A one-dimensional complex A₂BC with contact forces

The real line holds two bosons A of mass 4 and charge −1, one particle B of mass 1 and charge −1 and one particle C of mass 4 and charge 4. H = Σpᵢ²/2mᵢ + Σgᵢⱼδ(xᵢ − xⱼ) over six pairs (ħ = 1), with the charges' products g(AA) = 1, g(AB) = 1, g(AC) = −4 and g(BC) = −4. Is A₂BC stable, and where is the bottom E of its spectrum?

Decimal bounds, including those on the margin of stability, are rounded outwards (lower ones down, upper ones up). Percentages come from the printed bounds.

A pair of reduced mass μ has the cusp exp(−κ|x|), with κ = −μg: κ(AA) = −1 × 2 = −2, κ(AB) = −1 × 4/5 = −4/5, κ(AC) = 4 × 2 = 8 and κ(BC) = 4 × 4/5 = 16/5. So AC is bound at −½ × 8 × 4 = −16 and BC is bound at −½ × 16/5 × 4 = −32/5.

Hall–Post: the internal kinetic energy is the sum of the pairs' relative ones with weights (mᵢ + mⱼ)/13, and each weight divides that pair's energy. Dropping the AA and AB repulsion leaves E ≥ −2 × 16/(8/13) − (32/5)/(5/13) = −1716/25 = −68.6400.

Barta: E is at least the least Hψ/ψ of any positive ψ. The product ψ of the six cusps cancels every δ, and decays in each gap at the rate a = Σκ of the pairs spanning it. With vᵢ = −∂ᵢ ln ψ/mᵢ, the six orderings up to reflection have
ordering | a | v | Hψ/ψ = −Σ½mv² | probability
AABC | 26/5, 72/5, 96/5 | −13/10, −23/10, −24/5, 24/5 | −169/50 − 529/50 − 288/25 − 1152/25 = −1789/25 | 0.0212
AACB | 26/5, 72/5, 8/5 | −13/10, −23/10, 16/5, 8/5 | −169/50 − 529/50 − 512/25 − 32/25 = −893/25 | 0.2543
ABAC | 26/5, 42/5, 96/5 | −13/10, −16/5, −27/10, 24/5 | −169/50 − 128/25 − 729/50 − 1152/25 = −1729/25 | 0.0363
ABCA | 26/5, 42/5, 26/5 | −13/10, −16/5, 4/5, 13/10 | −169/50 − 128/25 − 32/25 − 169/50 = −329/25 | 0.1341
ACAB | 26/5, 42/5, 8/5 | −13/10, −4/5, 17/10, 8/5 | −169/50 − 32/25 − 289/50 − 32/25 = −293/25 | 0.4360
BAAC | 8/5, 42/5, 96/5 | −8/5, −17/10, −27/10, 24/5 | −32/25 − 289/50 − 729/50 − 1152/25 = −1693/25 | 0.1181
The least value, in AABC, proves E ≥ −1789/25 = −71.5600. The probabilities go as 1/Πa, and averaging with their unrounded values gives E ≤ −300403/10735 ≤ −27.9835.

The v need not be a gradient. Squaring ∂ᵢ + mᵢvᵢ proves E ≥ −max Σ½mv² whenever the separation speeds of two neighbours, before and after their exchange, add up to at least −2g: −2 for AA, −2 for AB, 8 for AC and 8 for BC. The optimum rounds to this, with v reversed and negated in mirror images.
ordering | v | Σ½mv²
AABC | −0.45, −1.45, −4.63, 3.05 | 33.93345
AACB | −1.28, −2.28, 2.78, 3.1 | 33.9354
ABAC | −0.87, −2.92, −1.74, 3.33 | 34.01
ABCA | −2.04, −3.95, 0.05, 2.98 | 33.89025
ACAB | −2.91, −0.33, 2.61, 2.52 | 33.9534
BAAC | −1.1, −1.05, −2.05, 3.37 | 33.9288
In ACAB, for instance, AC has 2.58 + 5.42 = 8 with CAAB, CA has 2.94 + 5.06 = 8 with AACB and AB has −0.09 − 1.91 = −2 with ACBA. Hence E ≥ −34.01.

For an upper bound, let the rate in a gap depend freely on the two groups that it separates: a = 7.8 for A–ABC, 2.2 for B–A₂C, 16.5 for C–A₂B, 14.4 for A₂–BC and 10.2 for AB–AC.
ordering | probability, rounded to sum to 1 | v | Σ½mv² | contacts Σga
AABC | 0.0351 | −1.95, −1.65, −2.1, 4.125 | 49.29 | 7.8 + 14.4 − 66 = −43.8
AACB | 0.2632 | −1.95, −1.65, 3.05, 2.2 | 34.08 | 7.8 − 57.6 − 8.8 = −58.6
ABAC | 0.0496 | −1.95, −2.4, −1.575, 4.125 | 49.48 | 7.8 + 10.2 − 66 = −48
ABCA | 0.1048 | −1.95, −2.4, 0.6, 1.95 | 18.81 | 7.8 − 40.8 − 31.2 = −64.2
ACAB | 0.3716 | −1.95, −0.6, 2, 2.2 | 18.75 | −31.2 − 40.8 + 2.2 = −69.8
BAAC | 0.1757 | −2.2, −2, −1.575, 4.125 | 49.41 | 2.2 + 10.2 − 66 = −53.6
The unrounded entries give E ≤ −30.6566, and sums of 3, 8 and 24 such functions, with identical particles told apart and then symmetrized, give −30.9936, −31.5381 and −31.6738 (0.96 s).

Against E ≤ −31.6738, relative gaps are 117% for Hall–Post, 126% for Barta and 7.2% for the unrounded v, whose bound is −33.9406 (10 ms). Dropping the AA repulsion lowers that to −37.378. Dropping the AB repulsion lowers that to −37.721. Uncertified, the optimum's multipliers (and the trial state) give probability 0.279 (0.346) to ACAB, 0.254 (0.257) to AACB and 0.240 (0.201) to BAAC, the trial state's three likeliest orderings, while ⟨δ⟩ is 2.69 (3.73) for AA, 1.46 (1.66) for AB, 7.88 (7.61) for AC and 2.62 (2.36) for BC.

The same bound on the fragments gives thresholds of at least −30.7802 for B + A₂C, at least −20.8097 for A + ABC, −16 for AB + AC, −32/5 for A₂ + BC and 0 for C + A₂B. So A₂BC is stable, by at least 0.8936, or about 2.8% of |E|.